Bottom of the lowest band, from local energies, in a tetragonal lattice with space group P4₂bc

A particle in the infinite continuum has H = −∇² + V, where

V = 3 C₁ + 2.5 C₂ + 1.5 C₃
C₁ = sin 2z
C₂ = cos 2x sin z − cos 2y sin z
C₃ = sin 2x sin y − sin x sin 2y

The coordinates are the phases bᵢ·r of the cell's reciprocal basis, so ∇² = ∂x² + ∂y² + 0.75∂z², with energies in units of ħ²b₁²/2m. Reciprocal vectors G = (h, j, l) have integer entries, and |G|² = h² + j² + 0.75l². Bound the least energy E₀, which is measured from V's mean.

Bounds are rounded outwards (lower ones down, upper ones up). Percentages come from the printed numbers.

Term by term V ≥ −(3×1 + 2.5×2 + 1.5×2) = −11, and subdividing the cell proves V ≥ v = −7.47. To improve on E₀ ≥ −7.47, write H = (∇ + ∇S)†·(∇ + ∇S) + ε, with S real and periodic. Here ε = V + ∇²S − |∇S|² is the local energy of exp(−S). The first term is nonnegative and annihilates exp(−S), so min ε ≤ E₀ ≤ max ε (Barta).

Build S from C₁, C₂ and C₃. Each symmetrized wave C below has −∇²C = tC, so its coefficient in ∇Cᵢ·∇Cⱼ is that in CᵢCⱼ times (tᵢ + tⱼ − t)/2.

wave | t | size at most
C₁ | 3 | 1
C₂ | 4.75 | 2
C₃ | 5 | 2
C₄ = cos x cos y | 2 | 1
C₅ = cos 2z | 3 | 1
C₆ = cos 2x + cos 2y | 4 | 2
C₇ = cos 2x cos z − cos 2y cos z | 4.75 | 2
C₈ = sin 2x sin y sin z + sin x sin 2y sin z | 5.75 | 2
C₉ = cos 2x cos 2y | 8 | 1
C₁₀ = sin 2x sin y sin 2z − sin x sin 2y sin 2z | 8 | 2
C₁₁ = cos 3x cos y + cos x cos 3y | 10 | 2
C₁₂ = cos 2x cos 3z − cos 2y cos 3z | 10.75 | 2
C₁₃ = cos 2x cos 2y cos 2z | 11 | 1
C₁₄ = cos 4z | 12 | 1
C₁₅ = sin 3x sin 2y sin z + sin 2x sin 3y sin z | 13.75 | 2
C₁₆ = cos 4x + cos 4y | 16 | 2
C₁₇ = sin 4x sin y sin z + sin x sin 4y sin z | 17.75 | 2
C₁₈ = cos 3x cos 3y | 18 | 1
C₁₉ = cos 4x cos 2z + cos 4y cos 2z | 19 | 2
C₂₀ = cos 4x cos 2y + cos 2x cos 4y | 20 | 2

C₁² = 1/2 − (1/2) C₁₄, so |∇C₁|² = 3/2 + (3/2) C₁₄
C₁C₂ = (1/2) C₇ − (1/2) C₁₂, so ∇C₁·∇C₂ = (3/4) C₇ + (3/4) C₁₂
C₁C₃ = C₁₀, so ∇C₁·∇C₃ = 0
C₂² = 1/2 − (1/2) C₅ − C₉ + C₁₃ + (1/4) C₁₆ − (1/4) C₁₉, so |∇C₂|² = 19/8 − (13/8) C₅ − (3/4) C₉ − (3/4) C₁₃ − (13/16) C₁₆ + (19/16) C₁₉
C₂C₃ = (1/2) C₈ − (1/2) C₁₅ + (1/2) C₁₇, so ∇C₂·∇C₃ = C₈ + C₁₅ − 2 C₁₇
C₃² = 1/2 − (1/2) C₄ − (1/4) C₆ + (1/2) C₁₁ − (1/4) C₁₆ − (1/2) C₁₈ + (1/4) C₂₀, so |∇C₃|² = 5/2 − 2 C₄ − (3/4) C₆ + (3/4) C₁₆ + 2 C₁₈ − (5/4) C₂₀

For S = s₁C₁ + s₂C₂ + s₃C₃, ε has mean −1.5 s₁² − 2.375 s₂² − 2.5 s₃², and its terms include C₁ times 3 − 3 s₁, C₂ times 2.5 − 4.75 s₂ and C₃ times 1.5 − 5 s₃.

The coefficients 1, 10/19 and 0.3 would make ∇²S cancel V. Tuned for a term-by-term estimate, S = 0.24 C₁ + 0.26 C₂ + 0.27 C₃ gives
ε = −0.4292 + 2.28 C₁ + 1.265 C₂ + 0.15 C₃ + 0.1458 C₄ + 0.10985 C₅ + 0.054675 C₆ − 0.0936 C₇ − 0.1404 C₈ + 0.0507 C₉ − 0.0936 C₁₂ + 0.0507 C₁₃ − 0.0864 C₁₄ − 0.1404 C₁₅ + 0.00025 C₁₆ + 0.2808 C₁₇ − 0.1458 C₁₈ − 0.080275 C₁₉ + 0.091125 C₂₀.
The waves add up to at most 7.650 in size, so E₀ ≥ −8.08, which is no better than v.

Tuned for the true minimum, S = 0.47 C₁ + 0.38 C₂ + 0.2 C₃ gives
ε = −0.7743 + 1.59 C₁ + 0.695 C₂ + 0.5 C₃ + 0.08 C₄ + 0.23465 C₅ + 0.03 C₆ − 0.2679 C₇ − 0.152 C₈ + 0.1083 C₉ − 0.2679 C₁₂ + 0.1083 C₁₃ − 0.33135 C₁₄ − 0.152 C₁₅ + 0.087325 C₁₆ + 0.304 C₁₇ − 0.08 C₁₈ − 0.171475 C₁₉ + 0.05 C₂₀.
Subdivision proves −3.27 ≤ ε ≤ 2.9 everywhere.

Since min ε is concave in S, it can be maximized numerically, and then proved by subdivision. The listed waves join S in order of their terms' sizes in the last ε above. The shortfall is measured from the upper end of −2.042 ≤ E₀ ≤ −2.041, which Ritz's method and a Schur complement give in 470 fully symmetric functions (the ground state is positive, so it has that symmetry).

waves in S | rounded coefficients of C₁, C₂, C₃ | E₀ ≥ | relative shortfall | time
C₁, C₂ and C₃ | 0.47, 0.38, 0.20 | −3.27 | 60% | 75 ms
+ C₇, C₁₇ | 0.51, 0.36, 0.23 | −3.16 | 55% | 0.2 s
+ C₁₂, C₁₄, C₁₉ | 0.70, 0.43, 0.23 | −2.69 | 32% | 2.1 s
+ C₅, C₈, C₉, C₁₅, C₁₆ | 0.67, 0.44, 0.24 | −2.49 | 22% | 5.2 s
+ C₄, C₆, C₁₀, C₁₁, C₁₃, C₁₈, C₂₀ | 0.67, 0.45, 0.26 | −2.37 | 16% | 0.7 s
+ 20 more from the previous row's ε | 0.72, 0.47, 0.27 | −2.24 | 9.8% | 1.6 s

The dual of the first row minimizes the energy over densities subject only to the uncertainty relation ⟨−∇²⟩ ≥ (9/4) ⟨C₁⟩²/⟨3/2 + (3/2) C₁₄⟩ and those for other mixtures of C₁, C₂ and C₃. These means are uncertified:

mean of | relaxed density | ground state
C₁ | −0.74 | −0.61
C₂ | −0.76 | −0.54
C₃ | −0.35 | −0.27
−∇² | 1.4 | 1.6

Second-order perturbation theory gives −3²×(1/2)/3 − 2.5²×(1/2)/4.75 − 1.5²×(1/2)/5 ≈ −2.383, which is provably too low, by about 17% of |E₀|.